Three quarks of masses 1, 3/2 and 2 with a Coulomb strength of 0.4

In the 3D continuum (ħ = 1), with no exchange symmetry imposed, H = p₁²/2 + p₂²/3 + p₃²/4 + Σ (rᵢⱼ − 0.4/rᵢⱼ). Bound the lowest energy E at zero total momentum.

Final and intermediate bounds are rounded outwards (lower ones down, upper ones up), with their coefficients rounded in the safe direction. Gaps come from the printed numbers.

1. Sharing the kinetic energy. Each of these momenta is conjugate to its pair's separation, and is squared using p₁ + p₂ + p₃ = 0:
k₁₂ = 0.57p₁ − 0.43p₂, k₁₂² = 0.57p₁² + 0.43p₂² − 0.2451p₃²
k₁₃ = 0.6p₁ − 0.4p₃, k₁₃² = 0.6p₁² − 0.24p₂² + 0.4p₃²
k₂₃ = p₂/2 − p₃/2, k₂₃² = −p₁²/4 + p₂²/2 + p₃²/2
The kinetic energy is at least 0.564k₁₂² + 0.465k₁₃² + 0.404k₂₃², term by term:
p₁²: 0.57·0.564 + 0.6·0.465 − (1/4)·0.404 ≤ 1/2
p₂²: 0.43·0.564 − 0.24·0.465 + (1/2)·0.404 ≤ 1/3
p₃²: −0.2451·0.564 + 0.4·0.465 + (1/2)·0.404 ≤ 1/4

2. The pairs. H is at least the sum of three pair Hamiltonians, each its ak² plus its potential. If φu > 0 and Q = r(h − ε)(φu)/φ ≥ 0, then h ≥ ε, by Barta's inequality. The polynomial u is the series solution of Q = 0, cut off and rounded down.
As 0.564 ≥ 1/1.78, pair 12 is at least h/1.78, with h = −∇² − 0.712/r + 1.78r.
ε = 2.59, φ = exp(−2.5r): Q = −ru″ − (2 − 5r)u′ + (4.288 − 8.84r + 1.78r²)u.
Then u = 1 + 2.144r + 1.845r² + 0.7657r³ gives Q ≥ 0.003472r + 2.2753r³ − 3.4847r⁴ + 1.3629r⁵ ≥ 0, as 3.4847² ≤ 4·2.2753·1.3629.
As 0.465 ≥ 1/2.16, pair 13 is at least h/2.16, with h = −∇² − 0.864/r + 2.16r.
ε = 2.81, φ = exp(−2.7r): Q = −ru″ − (2 − 5.4r)u′ + (4.536 − 10.1r + 2.16r²)u.
Then u = 1 + 2.26r + 2.05r² + 0.897r³ gives Q ≥ 0.016 + 0.05536r + 0.0088r² + 2.776r³ − 4.632r⁴ + 1.937r⁵ ≥ 0, as 4.632² ≤ 4·2.776·1.937.
As 0.404 ≥ 1/2.48, pair 23 is at least h/2.48, with h = −∇² − 0.992/r + 2.48r.
ε = 2.97, φ = exp(−2.8r): Q = −ru″ − (2 − 5.6r)u′ + (4.608 − 10.81r + 2.48r²)u.
Then u = 1 + 2.30r + 2.11r² + 0.914r³ gives Q ≥ 0.008 + 0.0084r + 0.00388r² + 2.461r³ − 4.648r⁴ + 2.266r⁵ ≥ 0, as 4.648² ≤ 4·2.461·2.266.
So E ≥ 2.59/1.78 + 2.81/2.16 + 2.97/2.48 ≥ 3.953.

3. A Gaussian. Take ψ = exp(−(3r₁₂² + 4r₁₃² + 5r₂₃²)/2), and read its coefficients as conductances, with Laplacian
L = [7, −3, −4; −3, 8, −5; −4, −5, 9].
With node 3 grounded, its inverse is [8, 3; 3, 7]/47.
The resistances Rᵢⱼ are 9 (12), 8 (13) and 7 (23), over 47. Each component of rᵢⱼ has the variance Rᵢⱼ/2, so ⟨r⟩ = 2√(R/π) and ⟨1/r⟩ = 2/√(πR), while ⟨pᵢ²⟩ = 3Lᵢᵢ/2. The kinetic energy is (3/4)(7 + 8/(3/2) + 9/2) = 101/8, Σ⟨1/r⟩ = 2√(47/π)·(1/√9 + 1/√8 + 1/√7) ≥ 8.2374, and Σ⟨r⟩ = 2(√9 + √8 + √7)/√(47π) ≤ 1.3948.

4. The upper bound. Stretching that state by t gives ⟨H⟩ ≤ 101/(8t²) + 1.3948t − 3.2949/t. At t = 2.3, E ≤ 4.163.

Result: 3.953 ≤ E ≤ 4.163. The gap is 8.8% of the trial state's kinetic energy, (101/8)/2.3² ≈ 2.39. Exact pair levels, which guided each ε, would give 4.073, and a basis of Gaussians gives 4.108 (both uncertified).

Second case. With no exchange symmetry imposed, H = p₁²/2 + p₂²/3 + p₃²/4 + Σ (rᵢⱼ − 0.6/rᵢⱼ).

1. Sharing the kinetic energy.
k₁₂ = 0.57p₁ − 0.43p₂, k₁₂² = 0.57p₁² + 0.43p₂² − 0.2451p₃²
k₁₃ = 0.6p₁ − 0.4p₃, k₁₃² = 0.6p₁² − 0.24p₂² + 0.4p₃²
k₂₃ = 0.55p₂ − 0.45p₃, k₂₃² = −0.2475p₁² + 0.55p₂² + 0.45p₃²
The kinetic energy is at least 0.532k₁₂² + 0.494k₁₃² + 0.405k₂₃², term by term:
p₁²: 0.57·0.532 + 0.6·0.494 − 0.2475·0.405 ≤ 1/2
p₂²: 0.43·0.532 − 0.24·0.494 + 0.55·0.405 ≤ 1/3
p₃²: −0.2451·0.532 + 0.4·0.494 + 0.45·0.405 ≤ 1/4

2. The pairs.
As 0.532 ≥ 1/1.88, pair 12 is at least h/1.88, with h = −∇² − 1.128/r + 1.88r.
ε = 2.19, φ = exp(−2.6r): Q = −ru″ − (2 − 5.2r)u′ + (4.072 − 8.95r + 1.88r²)u.
Then u = 1 + 2.03r + 1.64r² + 0.620r³ gives Q ≥ 0.012 + 0.03216r + 0.00558r² + 1.335r³ − 2.466r⁴ + 1.165r⁵ ≥ 0, as 2.466² ≤ 4·1.335·1.165.
As 0.494 ≥ 1/2.03, pair 13 is at least h/2.03, with h = −∇² − 1.218/r + 2.03r.
ε = 2.24, φ = exp(−2.7r): Q = −ru″ − (2 − 5.4r)u′ + (4.182 − 9.53r + 2.03r²)u.
Then u = 1 + 2.091r + 1.750r² + 0.6934r³ gives Q ≥ 0.005962r + 0.00047r² + 1.7001r³ − 3.0557r⁴ + 1.4076r⁵ ≥ 0, as 3.0557² ≤ 4·1.7001·1.4076.
As 0.405 ≥ 1/2.47, pair 23 is at least h/2.47, with h = −∇² − 1.482/r + 2.47r.
ε = 2.30, φ = exp(−2.9r): Q = −ru″ − (2 − 5.8r)u′ + (4.318 − 10.71r + 2.47r²)u.
Then u = 1 + 2.159r + 1.855r² + 0.7395r³ gives Q ≥ 0.004762r + 0.001r² + 1.5261r³ − 3.3382r⁴ + 1.8265r⁵ ≥ 0, as 3.3382² ≤ 4·1.5261·1.8265.
So E ≥ 2.19/1.88 + 2.24/2.03 + 2.30/2.47 ≥ 3.199.

3. A Gaussian. As in the last case.

4. The upper bound. Stretching that state by t gives ⟨H⟩ ≤ 101/(8t²) + 1.3948t − 4.9424/t. At t = 2.2, E ≤ 3.431.

Result: 3.199 ≤ E ≤ 3.431. The gap is 8.9% of the trial state's kinetic energy, (101/8)/2.2² ≈ 2.61. Exact pair levels would give 3.299, and a basis of Gaussians gives 3.342 (both uncertified).